Raising a lower bound with cutting planes, one fixed square at a time: 8 electrons in 5 orbitals of CrF₆

CrF₆, octahedral at the metal. Bond lengths in Å: Cr–F4, Cr–F5 1.83. We keep 8 electrons in 5 atom-centred combinations of RHF/6-31G orbitals, and freeze the other 70. They are 1 = d(Cr→F4), 2 = p(F4→Cr), 3 = p(F5→Cr), 4 = px(F4), 5 = pz(F4).

Let a_p and b_p remove an up and a down electron from orbital p, and E_pq = a_p†a_q + b_p†b_q. Then H = Σ h_pq E_pq + ½ Σ (pq|rs) (E_pq E_rs − δ_qr E_ps) is defined by these rounded integrals, with h_pq = h_qp and (pq|rs) = (qp|rs) = (rs|pq). Any others are set to zero. That can drop small repulsion integrals, apart from their mean field, which we add to h. With that and the rounding, this H is only a model of the active space. Energies are in millihartree.
h11 = −3030, h22 = −4878, h33 = −2573, h44 = −4789, h55 = −4789, h12 = 364, h13 = 165, h23 = 58
(11|11) = 647, (11|22) = 328, (11|33) = 328, (11|44) = 295, (11|55) = 294, (22|22) = 847, (22|33) = 170, (22|44) = 761, (22|55) = 761, (33|33) = 847, (33|44) = 161, (33|55) = 161, (44|44) = 852, (44|55) = 770, (55|55) = 852
(12|12) = 14, (13|13) = 14, (14|14) = 2, (15|15) = 3, (24|24) = 48, (25|25) = 48, (45|45) = 41
(22|12) = −56, (22|13) = 12, (22|23) = −5, (33|12) = 12, (33|13) = −56, (33|23) = −5, (44|12) = −43, (44|13) = 10, (44|23) = −4, (55|12) = −43, (55|13) = 9, (55|23) = −5
(12|23) = 2, (13|23) = 2, (14|24) = −5, (15|25) = −6

E₀ is the lowest energy of this finite-basis H for 8 electrons with total spin 0. ⟨H⟩ is linear in the moments γ_pq = ⟨E_pq⟩ and Γ(pq|rs) = ⟨E_pq E_rs⟩ − δ_qr γ_ps, the spin-free one- and two-electron reduced density matrices (RDMs). As H is real, we can take the state to be real, with γ_pq = γ_qp and Γ(pq|rs) = Γ(rs|pq) = Γ(qp|sr). Minimizing ⟨H⟩ over all values of the moments that meet a chosen set of necessary conditions is a semidefinite program, and gives a lower bound (the variational 2-RDM method, or bootstrap).

Our operators are the excitations E_pq, the triplet excitations M_pq = √6 b_p†a_q, the singlet pairs S_pq = b_q a_p + b_p a_q, the triplet pairs T_pq = √6 a_q a_p, the hole pairs S† and T†, and c_p = √2 a_p and c†. The square roots only clear fractions. Averaging a state over all directions of its spin leaves γ and Γ unchanged, so we always do so, for trial states too. Then γ and Γ determine the averages of our operators' products. Normal ordering gives
⟨E_pq†E_rs⟩ = δ_pr γ_qs + Γ(qp|rs)
⟨M_pq†M_rs⟩ = 3δ_pr γ_qs − Γ(qp|rs) − 2Γ(qs|rp)
⟨S_pq†S_rs⟩ = Γ(pr|qs) + Γ(ps|qr)
⟨T_pq†T_rs⟩ = Γ(pr|qs) − Γ(ps|qr)
⟨c_p†c_q⟩ = γ_pq
For holes, replace γ_pq by 2δ_pq − γ_pq, and add 2δ_pq w_rs + 2δ_rs w_pq − δ_ps w_rq − δ_rq w_ps to each Γ(pq|rs), where w = δ − γ.

The N-representability conditions that we impose are:
- Sum rules, two for the number of electrons and one for the total spin: R = Σ γ_pp − 8, R_pq = Σ_r Γ(pq|rr) − 7γ_pq and V_pq = Σ_r Γ(pr|rq) + 2γ_pq are zero.
- Box bounds: 0 ≤ γ_pp ≤ 2, 0 ≤ Γ(pp|qq) ≤ 4, and any other γ is within ±1 and Γ within ±2.
- ⟨A†A⟩ ≥ 0 for each single operator A above.
- The square O†O has ⟨O†O⟩ ≥ 0 for every real combination O of the operators in a chosen basis, so that their moment matrix ⟨A†B⟩ is positive semidefinite. It has a block for each type of operator, and the constant 1 counts as type E. Complete blocks give the P (S, T), Q (S†, T†) and G (E, M) conditions. With only two holes, Q alone would already be exact.

This H is small enough to diagonalize, so we do that first. To make a trial state, we take the main kets of the exact lowest state, and optimize and round their amplitudes. This trial state, which we don't normalize, gives an upper bound. In its kets, pq creates the singlet pair a_p†b_q† + a_q†b_p†, and pp creates a_p†b_p†.
ψ = 20|22 33 44 55⟩ − 17|12 33 44 55⟩ − 17|13 22 44 55⟩ − 13|11 23 44 55⟩ + 7|11 22 44 55⟩ + 7|11 33 44 55⟩
Its energy is U ≈ −20369.614, and its correlation energy, counted from the determinant of its most occupied natural orbitals, is 27. The orbitals hold 1.02, 1.49, 1.49, 2.00 and 2.00 electrons. By the gap we mean U minus the lower bound, and by a gain or loss a rise or fall of the lower bound. We also solve with complete blocks beforehand, and use that bound and E₀ to judge our progress and decide when to stop.

We start with the operators that come nearest to annihilating ψ, those whose ⟨A†A⟩ in ψ is under 0.5 times its average over all states with this number and spin:
Block E: E11, E41, E42, E43, E45, E51, E52, E53, E54
Block M: M41, M42, M43, M44, M45, M51, M52, M53, M54, M55
Block S: S11
Block S†: all but S11†, S12†, S13† and S23†
Block T: T12, T13
Block c†: c4†, c5†
The bound is then −21428.

Instead of enlarging the basis, we now add cutting planes: single conditions ⟨O†O⟩ ≥ 0, in which O has up to 3 terms with fixed coefficients. The most violated cut on a few operators is the lowest eigenvector of their moment matrix at the minimizer. We also try 1 − θ times that matrix plus θ times the trial state's, which favours an O that nearly annihilates ψ. The eigenvectors are scaled and rounded to integers.

If the square averages to −v at the minimizer and to s in ψ, then moving the minimizer a fraction v/(v + s) of the way to ψ satisfies the cut. So its gain has the ceiling gap × v/(v + s). At each step we search all the operators, in the basis or not, for small sets that give a violated cut, and shortlist up to ten by cheap estimates that use ψ. We make their cuts for θ = 0, 0.5, 0.8 and 0.95, and discard any that the minimizer satisfies. We try the rest by solving again, and keep the best. Those that we show or work through are picked afterwards: the winner, and a random sample that favours cuts from the same set. Choices are made before rounding, and ties or very near ties are broken arbitrarily. Gains, losses and computed bounds follow from the rounded gaps, so a very small gain or loss shows as zero. Moments, matrix entries, weights and other diagnostics are each rounded from unrounded values, so they can disagree in the last digits, or show as zero when small. Numbers are computed in floating point unless they are called proved. Proved bounds are rounded outwards, and the windows between them come from the printed numbers, as do percentages. By the minimizer we mean the optimal moments, taken near their analytic centre if they aren't unique.

The dual solution is a certificate: it writes ⟨H⟩ as the bound plus nonnegative terms, such as weighted squares. A term's slack is its value in ψ, so the slacks add up to the gap and show where the bound, or ψ, falls short. In a tight certificate, an operator's square can therefore have a large weight only if the operator nearly annihilates ψ. A certificate's split into squares isn't unique, so squares that we quote in different places can come from different splits.

Step 1. The gap is 1058. We try 11 cuts, and show 6.
Slack in each block or other part of the certificate, leaving out any that rounds to zero: box bounds 905, single operators 134, S† 19.
Terms with most slack, taking at most one from each block: 70(2 − Γ(13|33)) has 181; 96(2 + Γ(11|12)) has 159; 124(2 + Γ(12|33)) has 106.
The minimizer has Γ(13|33) = 2 (−0.56 in ψ; coefficient −112 in ⟨H⟩, counting every term with this moment). For A = S13† and B = S33†,
⟨A†A⟩ = 2 − γ11 − γ33 + Γ(11|33) + Γ(13|31) = 0
⟨A†B⟩ = −2γ13 + 2Γ(13|33) = 5.71, ⟨B†B⟩ = 4 − 4γ33 + 2Γ(33|33) = 0
In ψ, these entries are 0.58; 0.24, 0.10.
θ | O | ⟨O†O⟩ | in ψ | ceiling | gain
0 | A − B | −11 | 0.2 | 1039 | 295
0.95 | 2B − A | −23 | <0.1 | 1058 | 295
0.95 | 2 E11 + 2 E12 + E21 | −31 | 2.7 | 973 | 144
0 | M11 − M21 | −9.1 | 0.35 | 1019 | 163
0.8 | M21 + M22 | −17 | 1.3 | 983 | 201
0.8 | M31 + M33 | −17 | 1.3 | 983 | 221
We keep the square of S13† − S33†. To see why S33† and S13† go together, note that S33†|11 22 44 55⟩ = −S13†|13 22 44 55⟩. These kets have amplitudes 7 and −17 in ψ, so they cancel in S33† − 0.41 S13†. Its square averages to less than 0.0001 in ψ, against 0.10 for S33† alone.

Step 2. The gap is 763. We try 11 cuts, and show 6.
Terms with most slack: 97(2 + Γ(11|12)) has 161; 125(2 + Γ(12|33)) has 107.
The minimizer has Γ(11|12) = −2 (−0.34 in ψ; coefficient 0 in ⟨H⟩). For A = E11 and B = E21,
⟨A†A⟩ = γ11 + Γ(11|11) = 1.15
⟨A†B⟩ = Γ(11|12) = −2, ⟨B†B⟩ = γ11 + Γ(12|21) = 0.001
In ψ, these entries are 1.46; −0.34, 0.80.
θ | O | ⟨O†O⟩ | in ψ | ceiling | gain
0 | A + B | −2.8 | 1.6 | 486 | 38
0.5 | 2B + A | −6.8 | 3.3 | 514 | 103
0.95 | 3 M21 − 2 M11 | −61 | 0.6 | 756 | 180
0 | M21 + M22 | −17 | 1.3 | 709 | 197
0.8 | S11 + S12 | −6.8 | 0.60 | 701 | 86
0.8 | S12† − S22† − S55† | −19 | 0.2 | 755 | 64
We keep the square of M21 + M22.

Step 3. The gap is 566. We try 13 cuts, and show 5.
Terms with most slack: 206(1 + γ12) has 65; 162(1 + γ13) has 51; the square of S11† with weight 60 has 48.
The minimizer has γ11 = 1.72 (1.02 in ψ) and γ12 = −1 (−0.68 in ψ; coefficient 728 in ⟨H⟩). For A = c1† and B = c2†,
⟨A†A⟩ = 2 − γ11 = 0.28
⟨A†B⟩ = −γ12 = 1, ⟨B†B⟩ = 2 − γ22 = 0.63
In ψ, these entries are 0.982; 0.683, 0.51.
θ | O | ⟨O†O⟩ | in ψ | ceiling | gain
0 | A − B | −1.1 | 0.13 | 506 | 109
0.8 | 4B − 3A | −11 | 0.6 | 537 | 106
0.95 | 4 E23 − 3 E13 | −25 | 0.6 | 553 | 20
0 | M15 − M25 − M51 | −27 | 0.4 | 558 | 19
0.8 | 4 c3† − 3 c1† | −10 | 0.6 | 534 | 86
We keep the square of c1† − c2†. The operator c2† − 0.7 c1† puts an electron into the bonding combination of p(F4→Cr) and d(Cr→F4), φ2 − 0.7φ1 (where φ_p is orbital p), which already holds 1.98 electrons. So its square averages to only 0.034 in ψ, against 0.51 for c2† alone.

Step 4. The gap is 457. We try 13 cuts, and show 6.
Slack by part: box bounds 285, single operators 103, cuts 48, S† 18, T 3.
The minimizer has γ33 = 1.94 (1.49 in ψ) and γ13 = −1 (−0.68 in ψ; coefficient 330 in ⟨H⟩). For A = c3† and B = c1†,
⟨A†A⟩ = 2 − γ33 = 0.06
⟨A†B⟩ = −γ13 = 1, ⟨B†B⟩ = 2 − γ11 = 0.94
In ψ, these entries are 0.509; 0.6827, 0.982.
θ | O | ⟨O†O⟩ | in ψ | ceiling | gain
0 | 2A − B | −2.8 | 0.29 | 414 | 58
0.5 | 3A − 2B | −7.7 | 0.32 | 439 | 122
0.8 | 3 E31 + 2 | −7.4 | 3.0 | 325 | 50
0.5 | 3 E31 + 2 E13 + 2 E44 | −49 | 2.7 | 433 | 51
0 | 2 E31 + E33 | −3.9 | 0.73 | 385 | 76
0 | S11† + S33† | −8.0 | 1.5 | 385 | 28
We keep the square of 3 c3† − 2 c1†. The operator c1† − 1.4 c3† puts an electron into the bonding combination of d(Cr→F4) and p(F5→Cr), φ1 − 1.4φ3, which already holds 1.98 electrons. So its square averages to only 0.068 in ψ, against 1.0 for c1† alone.

Step 5. The gap is 335. We try 13 cuts, and show 7.
The minimizer has Γ(15|15) = −2 (0.00 in ψ; coefficient 3 in ⟨H⟩) and Γ(15|25) = 2 (0.00 in ψ; coefficient −12 in ⟨H⟩). For A = M15, B = M25 and C = M51,
⟨A†A⟩ = 3γ55 − 2Γ(11|55) − Γ(15|51) = 1.88
⟨A†B⟩ = −2Γ(12|55) − Γ(15|52) = 1.5, ⟨B†B⟩ = 3γ55 − 2Γ(22|55) − Γ(25|52) = 1.12
⟨A†C⟩ = −3Γ(15|15) = 6, ⟨B†C⟩ = −3Γ(15|25) = −6, ⟨C†C⟩ = 3γ11 − 2Γ(11|55) − Γ(15|51) = 0
In ψ, these entries are 2.95; 2.05, 1.527; 0, 0, 0.
θ | O | ⟨O†O⟩ | in ψ | ceiling | gain
0 | A − B − C | −24 | 0.4 | 330 | 12
0.5 | 3C − 2A + 2B | −144 | 1.5 | 332 | 12
0.95 | 4C + 3B − 2A | −240 | 0.9 | 334 | 20
0 | E12 + E21 + E33 | −10 | 0.3 | 325 | 70
0.8 | 2 M51 + M25 | −23 | 1.5 | 314 | 23
0.5 | S11† + S33† | −8.0 | 1.5 | 282 | 28
0.5 | S12† − S55† | −8.0 | 0.58 | 312 | 24
We keep the square of E12 + E21 + E33. Note that E12|22 33 44 55⟩ = 0.5 E33|12 33 44 55⟩. These kets have amplitudes 20 and −17 in ψ, so they cancel in E12 + 0.59 E33. Its square averages to 0.80 in ψ, against 1.3 for E12 alone.

Step 6. The gap is 265.1. We try 15 cuts, and show 7.
Slack by part: box bounds 139, single operators 47, cuts 57, S† 17, T 5.
Terms with most slack: 14(2 + Γ(13|13)) has 30; the square of S11† with weight 37 has 30; the square of M21 + M22 with weight 19 has 25.
The minimizer has Γ(15|15) = −2 (0.00 in ψ; coefficient 3 in ⟨H⟩) and Γ(15|25) = 2 (0.00 in ψ; coefficient −12 in ⟨H⟩). For A = M15, B = M25 and C = M51,
⟨A†A⟩ = 3γ55 − 2Γ(11|55) − Γ(15|51) = 1.88
⟨A†B⟩ = −2Γ(12|55) − Γ(15|52) = 1.5, ⟨B†B⟩ = 3γ55 − 2Γ(22|55) − Γ(25|52) = 1.12
⟨A†C⟩ = −3Γ(15|15) = 6, ⟨B†C⟩ = −3Γ(15|25) = −6, ⟨C†C⟩ = 3γ11 − 2Γ(11|55) − Γ(15|51) = 0
In ψ, these entries are 2.95; 2.05, 1.527; 0, 0, 0.
θ | O | ⟨O†O⟩ | in ψ | ceiling | gain
0 | A − B − C | −24 | 0.4 | 261 | 12.0
0.5 | 3C − 2A + 2B | −144 | 1.5 | 262 | 12.0
0.95 | 4C + 3B − 2A | −240 | 0.9 | 264 | 20.0
0.8 | 2 E51 − E25 | −7.6 | 0.51 | 248 | 22.8
0.95 | 3 S44† − S12† | −24 | 0.6 | 259 | 20.0
0.95 | 2 S44† + 2 S55† − S12† | −32 | 0.6 | 260 | 40.0
0.95 | 3 S55† − S12† | −24 | 0.6 | 259 | 24.0
We keep the square of 2 S44† + 2 S55† − S12†. Since S55† puts an electron into the nearly full pz(F4), it nearly annihilates ψ, and its square averages to about 0 there.

Step 7. The gap is 225.1. We try 13 cuts, and show 6.
The minimizer has Γ(15|15) = −2 (0.00 in ψ; coefficient 3 in ⟨H⟩) and Γ(15|25) = 2 (0.00 in ψ; coefficient −12 in ⟨H⟩). For A = M15, B = M25 and C = M51,
⟨A†A⟩ = 3γ55 − 2Γ(11|55) − Γ(15|51) = 1.88
⟨A†B⟩ = −2Γ(12|55) − Γ(15|52) = 1.5, ⟨B†B⟩ = 3γ55 − 2Γ(22|55) − Γ(25|52) = 1.12
⟨A†C⟩ = −3Γ(15|15) = 6, ⟨B†C⟩ = −3Γ(15|25) = −6, ⟨C†C⟩ = 3γ11 − 2Γ(11|55) − Γ(15|51) = 0
In ψ, these entries are 2.95; 2.05, 1.527; 0, 0, 0.
θ | O | ⟨O†O⟩ | in ψ | ceiling | gain
0 | A − B − C | −24 | 0.4 | 221 | 8.0
0.5 | 3C − 2A + 2B | −144 | 1.5 | 223 | 8.0
0.95 | 4C + 3B − 2A | −240 | 0.9 | 224 | 6.6
0.95 | 2 E31 + E13 + E44 | −7.7 | 0.84 | 203 | 24.8
0.5 | M13 − M31 | −11 | 3.6 | 170 | 24.8
0 | S11† + S33† | −8.0 | 1.5 | 190 | 28.0
We keep the square of S11† + S33†.

Step 8. The gap is 197.1. We try 16 cuts, and show 7.
Terms with most slack: the square of S11† with weight 34 has 27; the square of M21 + M22 with weight 19 has 25; 28(2 + Γ(13|22)) has 24.
The minimizer has Γ(15|15) = −2 (0.00 in ψ; coefficient 3 in ⟨H⟩) and Γ(15|25) = 2 (0.00 in ψ; coefficient −12 in ⟨H⟩). For A = M15, B = M25 and C = M51,
⟨A†A⟩ = 3γ55 − 2Γ(11|55) − Γ(15|51) = 1.88
⟨A†B⟩ = −2Γ(12|55) − Γ(15|52) = 1.5, ⟨B†B⟩ = 3γ55 − 2Γ(22|55) − Γ(25|52) = 1.12
⟨A†C⟩ = −3Γ(15|15) = 6, ⟨B†C⟩ = −3Γ(15|25) = −6, ⟨C†C⟩ = 3γ11 − 2Γ(11|55) − Γ(15|51) = 0
In ψ, these entries are 2.95; 2.05, 1.527; 0, 0, 0.
θ | O | ⟨O†O⟩ | in ψ | ceiling | gain
0 | A − B − C | −24 | 0.4 | 194 | 8.0
0.5 | 3C − 2A + 2B | −144 | 1.5 | 195 | 8.0
0.95 | 4C + 3B − 2A | −240 | 0.9 | 196 | 6.6
0.95 | 2 M21 − 2 M31 + M23 | −47 | 0.7 | 194 | 12.2
0.5 | M23 − M31 | −11 | 2.4 | 162 | 7.2
0.95 | 3 S13 + 2 S33 | −0.83 | 4.5 | 31 | 0.0
0.8 | 5 S33† − 2 S13† | −7.5 | <0.01 | 197 | 6.2
We keep the square of 2 M21 − 2 M31 + M23. The operator M31 − M21 puts an electron into the bonding combination of p(F5→Cr) and p(F4→Cr), φ3 − φ2, which already holds 1.96 electrons. So its square averages to only 0.22 in ψ, against 0.66 for M31 alone.

Step 9. The gap is 184.9. We try 13 cuts, and show 6.
The minimizer has Γ(12|32) = −2 (0.12 in ψ; coefficient 4 in ⟨H⟩). For A = S13† and B = S22†,
⟨A†A⟩ = 2 − γ11 − γ33 + Γ(11|33) + Γ(13|31) = 0.17
⟨A†B⟩ = 2Γ(12|32) = −4, ⟨B†B⟩ = 4 − 4γ22 + 2Γ(22|22) = 0
In ψ, these entries are 0.58; 0.24, 0.10.
θ | O | ⟨O†O⟩ | in ψ | ceiling | gain
0 | A + B | −7.8 | 1.2 | 160 | 7.7
0.5 | 3 E13 + 2 E22 | −17 | 7.8 | 127 | 4.4
0.5 | M12 − M23 | −12 | 3.8 | 140 | 7.7
0 | M12 − M32 | −6.8 | 0.33 | 176 | 14.8
0.95 | 4 M51 + 3 M25 − 2 M15 | −232 | 0.9 | 184 | 6.4
0 | S12† − S22† | −3.7 | 0.20 | 175 | 7.6
We keep the square of M12 − M32. The operator M32 − 0.7 M12 puts an electron into the bonding combination of p(F5→Cr) and d(Cr→F4), φ3 − 0.7φ1, which already holds 1.98 electrons. So its square averages to only 0.10 in ψ, against 1.0 for M32 alone.

Step 10. The gap is 170.1. We try 13 cuts, and show 5.
Slack by part: box bounds 28, single operators 47, cuts 66, S† 16, T 13.
The minimizer has Γ(33|33) = 0.08 (1.03 in ψ) and γ13 = −1 (−0.68 in ψ; coefficient 330 in ⟨H⟩). For A = S33† and B = S13†,
⟨A†A⟩ = 4 − 4γ33 + 2Γ(33|33) = 0
⟨A†B⟩ = −2γ13 + 2Γ(13|33) = 0.80, ⟨B†B⟩ = 2 − γ11 − γ33 + Γ(11|33) + Γ(13|31) = 1.61
In ψ, these entries are 0.10; 0.24, 0.58.
θ | O | ⟨O†O⟩ | in ψ | ceiling | gain
0 | 2A − B | −1.6 | 0.02 | 168 | 19.7
0.8 | 5A − 2B | −10 | <0.1 | 170 | 22.5
0.8 | M21 − M32 | −9.1 | 2.4 | 135 | 6.1
0.95 | 3 S55† + S11† | −24 | 0.8 | 165 | 6.0
0.5 | S13† + S22† | −6.4 | 1.2 | 143 | 6.4
We keep the square of 5 S33† − 2 S13†.

Step 11. The gap is 147.6. We try 15 cuts, and show 7.
Terms with most slack: the square of M21 + M22 with weight 19 has 25; the square of S11† with weight 30 has 24.
The minimizer has Γ(15|15) = −2 (0.00 in ψ; coefficient 3 in ⟨H⟩) and Γ(15|25) = 2 (0.00 in ψ; coefficient −12 in ⟨H⟩). For A = M15, B = M25 and C = M51,
⟨A†A⟩ = 3γ55 − 2Γ(11|55) − Γ(15|51) = 1.37
⟨A†B⟩ = −2Γ(12|55) − Γ(15|52) = 1.5, ⟨B†B⟩ = 3γ55 − 2Γ(22|55) − Γ(25|52) = 1.63
⟨A†C⟩ = −3Γ(15|15) = 6, ⟨B†C⟩ = −3Γ(15|25) = −6, ⟨C†C⟩ = 3γ11 − 2Γ(11|55) − Γ(15|51) = 0
In ψ, these entries are 2.95; 2.05, 1.527; 0, 0, 0.
θ | O | ⟨O†O⟩ | in ψ | ceiling | gain
0 | A − B − C | −24 | 0.4 | 145 | 8.0
0.5 | 2C − A + B | −48 | 0.4 | 146 | 8.0
0.8 | 3C − 2A + 2B | −144 | 1.5 | 146 | 8.0
0.95 | 4C + 3B − 2A | −238 | 0.9 | 147 | 6.6
0.8 | 2 M23 − M12 | −23 | 7.6 | 111 | 7.4
0 | S11† + S55† | −8.0 | 0.80 | 134 | 6.0
0.5 | S12† − S22† | −2.2 | 0.20 | 135 | 2.6
We keep the square of M15 − M25 − M51. The operator M25 − 0.7 M15 puts an electron into the bonding combination of p(F4→Cr) and d(Cr→F4), φ2 − 0.7φ1, which already holds 1.98 electrons. So its square averages to only 0.10 in ψ, against 1.5 for M25 alone.

Steps 12 to 24, showing only what we keep:
step | gap | θ | O | ⟨O†O⟩ | in ψ | ceiling | gain
12 | 139.6 | 0.95 | 6 M33 − 5 M13 | −38 | 0.2 | 139 | 19.1
13 | 120.5 | 0 | M24 − M34 | −3.6 | 0.22 | 114 | 7.9
14 | 112.6 | 0 | 2 S22† − S12† | −4.0 | 0.02 | 112 | 23.2
15 | 89.4 | 0 | 2 S13 + 2 S22 + S12 | −33 | 12 | 66 | 8.1
16 | 81.3 | 0.95 | 6 M22 − 5 M12 | −24 | 0.2 | 81 | 24.5
17 | 56.8 | 0 | S11† − S13† | −2.8 | 0.02 | 56 | 14.0
18 | 42.8 | 0 | S11† + S44† + S55† | −16 | 0.8 | 41 | 4.1
19 | 38.7 | 0.8 | 3 S23† − 2 S12† | −2.1 | 0.05 | 38 | 12.5
20 | 26.23 | 0.5 | 3 S22† − S12† | −0.41 | 0.032 | 24.3 | 5.37
21 | 20.86 | 0.95 | 3 S55† − S12† | −23 | 0.6 | 20.3 | 1.87
22 | 18.99 | 0.8 | 4 S13 + 3 S11 + 2 S33 | −12 | 2.5 | 15.7 | 2.33
23 | 16.66 | 0 | T13† + T23† | −4.2 | 0 | 16.7 | 2.93
24 | 13.73 | 0 | 5 S22† − 2 S12† | −0.13 | 0.002 | 13.5 | 1.13

With 24 cuts, the bound is −20382.21 and the gap is 12.60. We stop here to keep the program small. These are the cuts' weights in the final certificate, and what each is now worth:
step | gain when added | weight now | loss if removed now
1 | 295 | 1.7 | 0.00
2 | 197 | 0 | 0.00
3 | 109 | 0 | 0.00
4 | 122 | 0.65 | 0.48
5 | 70 | 7.0 | 62.7
6 | 40.0 | 1.2 | 19.7
7 | 28.0 | 0 | 0.00
8 | 12.2 | 0.33 | 20.1
9 | 14.8 | 0.59 | 0.00
10 | 22.5 | 10 | 81.4
11 | 8.0 | 0.17 | 2.02
12 | 19.1 | 0.78 | 12.58
13 | 7.9 | 0.40 | 0.79
14 | 23.2 | 3.5 | 0.36
15 | 8.1 | 0.25 | 8.15
16 | 24.5 | 1.5 | 39.8
17 | 14.0 | 42 | 12.31
18 | 4.1 | 0.50 | 5.67
19 | 12.5 | 4.6 | 8.74
20 | 5.37 | 0 | 0.00
21 | 1.87 | 0.083 | 1.85
22 | 2.33 | 0.58 | 5.12
23 | 2.93 | 17 | 4.06
24 | 1.13 | 9.1 | 1.13
Putting the cuts' terms into the basis instead (28 more operators), so that the solver can choose the coefficients, leaves a gap of 0.184.

Completing every block, which gives all of P, Q and G, would leave a gap of 0.184. Adding the T1 and T2 conditions as well, ⟨O†O + OO†⟩ ≥ 0 for every cubic O, would leave 0.184.

For a proof in whole numbers, we take the conditions that we chose, and leave out operators or split blocks wherever that loses little. We then search for whole numbers near their sum-of-squares certificate for 100⟨H⟩, by lattice reduction and simulated annealing, having found nothing good enough for 2⟨H⟩, 4⟨H⟩, 10⟨H⟩, 20⟨H⟩ or 40⟨H⟩. Each Gram matrix Z below is given by its lower triangle. It is positive semidefinite, since in Gaussian elimination every pivot is positive, and so Σ Z_AB ⟨A†B⟩ ≥ 0.

M53: 596
M52: −489 553
M51: 96 −83 147
Pivots: 596, 152, 131

S24†: 35558
S34†: −834 8820
S14†: −2401 −2992 2738
Pivots: 35558, 8800, 1520

S25†: 34150
S35†: −734 7475
S15†: −2601 −2896 1636
Pivots: 34150, 7459, 270

S44†: 20050
S55†: 475 18603
S22†: 1200 1200 160
Pivots: 20050, 18592, 14

T12: 535
T13: 430 350
Pivots: 535, 4.4

Single squares, with |O|² = O†O: 699|E12 + E21 + E33|² + 17|M15 − M25 − M51|² + 33|2 M21 − 2 M31 + M23|² + 70|M12 − M32|² + 82|6 M33 − 5 M13|² + 589|M24 − M34|² + 155|6 M22 − 5 M12|² + 25|2 S13 + 2 S22 + S12|² + 58|4 S13 + 3 S11 + 2 S33|² + 37151|S45†|² + 314|S13† − S33†|² + 8|3 S55† − S12†|² + 125|2 S44† + 2 S55† − S12†|² + 1013|5 S33† − 2 S13†|² + 358|2 S22† − S12†|² + 50|S11† + S44† + S55†|² + 911|5 S22† − 2 S12†|² + 4186|S11† − S13†|² + 466|3 S23† − 2 S12†|² + 29188|T13†|² + 4775|T12†|² + 1701|T13† + T23†|²
Sum rules: −141857 R + 7323 R11 − 3798 R12 + 7976 R13 + 22289 R22 − 1488 R23 − 10978 R33 + 19436 R44 + 20803 R55 + 15498 V11 + 3802 V12 + 5984 V13 − 12133 V22 + 490 V23 + 9743 V33 − 18036 V44 − 16653 V55
Subtract the averages of all these from 100⟨H⟩. For example, these coefficients of 100⟨H⟩ split as follows:
γ12: 72800 = 29098 (single squares) − 498 (M) + 10004 (S†) + 34190 (sum rules) + 6 (remainder)
γ13: 33000 = 64508 (single squares) + 576 (M) + 11776 (S†) − 43864 (sum rules) + 4 (remainder)
γ23: 11600 = −2934 (M) + 3136 (S†) + 11396 (sum rules) + 2 (remainder)
Γ(12|22): −11200 = −11204 (single squares) + 4 (sum rules)
Γ(12|44): −8600 = −4802 (S†) − 3798 (sum rules)
Γ(12|55): −8600 = 68 (single squares) + 332 (M) − 5202 (S†) − 3798 (sum rules)
Γ(13|33): −11200 = −25160 (single squares) + 13960 (sum rules)
Γ(24|42): 4800 = −589 (single squares) + 35558 (S†) − 30169 (sum rules)
Γ(25|52): 4800 = −17 (single squares) − 553 (M) + 34150 (S†) − 28786 (sum rules) + 6 (remainder)
Γ(45|54): 4100 = 37151 (single squares) − 34689 (sum rules) + 1638 (remainder)
The remainder is −2027860 + 6γ12 + 4γ13 + 2γ23 − 1786γ44 − 906γ55 + 13Γ(11|11) − 4Γ(11|12) + 8Γ(11|22) + 3Γ(11|44) + 2Γ(12|12) + 6Γ(12|31) + 8Γ(13|13) + 4Γ(13|23) + 8Γ(13|44) − 2Γ(15|15) − 2Γ(15|25) − 2Γ(22|23) − 5Γ(22|44) − 2Γ(22|55) − 2Γ(23|33) + 6Γ(25|52) − 8Γ(33|55) + 62Γ(34|43) + 31Γ(35|53) − 390Γ(44|55) + 1638Γ(45|54), which by the box bounds is at least −2038430.
So E₀ ≥ −2038430/100. The computed bound was −20382.21, so this shorter proof gives up 2.09.

With the trial state, we have proved −20384.30 ≤ E₀ ≤ −20369.61, a window of 14.69, or 54% of ψ's correlation energy. Our earlier diagonalization gave E₀ ≈ −20369.80, so the lower bound is off by 14.50 and the upper by 0.19.